Twelve bosons on Haldane's sphere at 2l = 15 with Coulomb repulsion

N = 12 bosons share the 16 orbitals of one Landau level on a sphere, a finite shell with l = 15/2. That is the value 2l = (3/2) N − 3 of Jain's ν = 2/3 state. With n_m the number of pairs of angular momentum 2l − m (m even), and Haldane's pseudopotentials V_m as coefficients,
H = 0.9408 n₀ + 0.3647 n₂ + 0.2755 n₄ + 0.2361 n₆ + 0.2142 n₈ + 0.201 n₁₀ + 0.1932 n₁₂ + 0.1892 n₁₄.
These are the rounded values for 1/r (in units of e²/εℓ) in the n = 0 Landau level, with r the chord in magnetic lengths ℓ and radius √(15/2). There is no neutralizing background. Bound the ground-state energy E.

Bounds are rounded outwards (lower ones down, upper ones up), and the certificate's constant down. Gaps come from the printed numbers.

The 8 numbers n_m ≥ 0 sum to 66. Spread evenly over the pair states they give 27.75, the mean energy of all 1.7×10⁷ states. The occupations 2000400000400002 of the L_z orbitals give E ≤ 23.20. An unrestricted condensate (0.2 s) gives E ≤ 24.44. The best vector in 332,578 occupation states (24 s) gives E ≤ 20.44. Gaps to the best upper bound are given as shares of the 7.31 gained below that mean.

Minimizing ⟨H⟩ over mean n_m, under conditions that every state obeys, bounds E from below. The rank-k density multipole has the square G_k = 12 + 2 Σ R_k(m) n_m ≥ 0, where the 6j symbol in R_k(m) = 16(−1)^m{15/2 15/2 15−m; 15/2 15/2 k} makes it a polynomial in x = (15 − m)(16 − m)/127.5 − 1: R₁ = x, R₂ = (255 x² + 2 x − 85)/168.
With G₁ alone, the minimum 17.18 has n₄ = 285/7 and n₆ = 177/7, where R₁ ≈ 0.035, −0.294 and G₁ = 0. Dually, with rounded multipliers, every V_m ≥ 0.2712 + 0.1196 R₁, and Σ R_k n_m ≥ −6, so E ≥ 66·0.2712 − 6·0.1196 ≥ 17.18.
With G₁ and G₂ alone, the minimum 18.50 has n₂ ≈ 18.26, n₄ ≈ 32.55 and n₁₄ ≈ 15.19, where R₂ ≈ −0.224, −0.504, 0.953 and G₁ = G₂ = 0. Dually, again with rounded multipliers, every V_m ≥ 0.3026 + 0.1799 R₁ + 0.0666 R₂, so E ≥ 66·0.3026 − 6·0.2465 ≥ 18.49.
With G₁, …, G₃ alone, the minimum 18.90 has n₂ ≈ 30.62, n₄ ≈ 4.98, n₈ ≈ 19.55 and n₁₀ ≈ 10.85, where R₃ ≈ −0.464, −0.075, 0.414, 0.045 and G₁ = G₂ = G₃ = 0.
With G₁, …, G₄ alone, the minimum 19.34 has n₀ ≈ 1.02, n₂ ≈ 28.63, n₆ ≈ 13.97, n₈ ≈ 16.54 and n₁₄ ≈ 5.84, where R₄ ≈ 0.282, −0.237, 0.119, −0.368, 0.843 and G₁ = G₂ = G₃ = G₄ = 0.
Each row gives the bound, and the multipole that its minimum violates most, both from unrounded n_m.
conditions | E ≥ | gap | worst multipole | time
G_k, k ≤ 1 | 17.18 | 45% | G₂ = −48 | <1 ms
G_k, k ≤ 2 | 18.50 | 27% | G₃ = −37 | <1 ms
G_k, k ≤ 3 | 18.90 | 21% | G₄ = −21 | <1 ms
G_k, k ≤ 4 | 19.34 | 15% | all ≥ 0 | <1 ms
Onsager's choice, subtracting the potential's own multipole expansion, gives 18.46 (gap 27%).

A rounded certificate for the full linear program subtracts
0.169 G₁ + 0.132 G₂ + 0.081 G₃ + 0.029 G₄
from H, leaving the constant −4.9320 and pair energies ≥ 0.3673. So E ≥ 66·0.3673 − 4.9320 ≥ 19.30. The best trial state's excess of 1.14 over that sits, by unrounded values, in G₃ (38%), G₄ (22%), G₂ (17%), n₄ (15%) and n₁₀ (3%), with the other 5% in smaller terms. The unrounded certificate, which isn't printed, proves the stronger 19.34.

In all, 19.34 ≤ E ≤ 20.44, with the lower bound from the unrounded certificate.

The mean n_m at each optimum, and the structure factor from all the unrounded n_m (uncertified):
m | x | spread evenly | linear program | best trial
0 | 0.88 | 15.04 | 1.02 | 3.52
2 | 0.43 | 13.10 | 28.63 | 20.75
4 | 0.04 | 11.16 | 0 | 8.52
6 | −0.29 | 9.22 | 13.97 | 13.51
8 | −0.56 | 7.28 | 16.54 | 8.41
10 | −0.76 | 5.34 | 0 | 5.42
12 | −0.91 | 3.40 | 0 | 4.27
14 | −0.98 | 1.46 | 5.84 | 1.59
G_k/12 for k = 1, …, 12, linear program: 0, 0, 0, 0, 0.16, 4.41, 2.21, 2.29, 1.47, 0.99, 1.17, 2.11.
Best trial: 0.00, 0.12, 0.44, 0.70, 1.22, 2.18, 2.42, 1.78, 1.53, 1.54, 1.78, 1.92.

Adding ⟨H⟩ ≤ 20.44 and extremizing each quantity proves that every ground state has 1.01 ≤ ⟨n₀⟩ ≤ 3.95, 13.69 ≤ ⟨n₂⟩ ≤ 29.82, ⟨G₇⟩ ≤ 58.18 and G₁ ≤ 6.47. As L(L + 1) = 63.75 G₁, its angular momentum is L ≤ 19, out of a possible 90.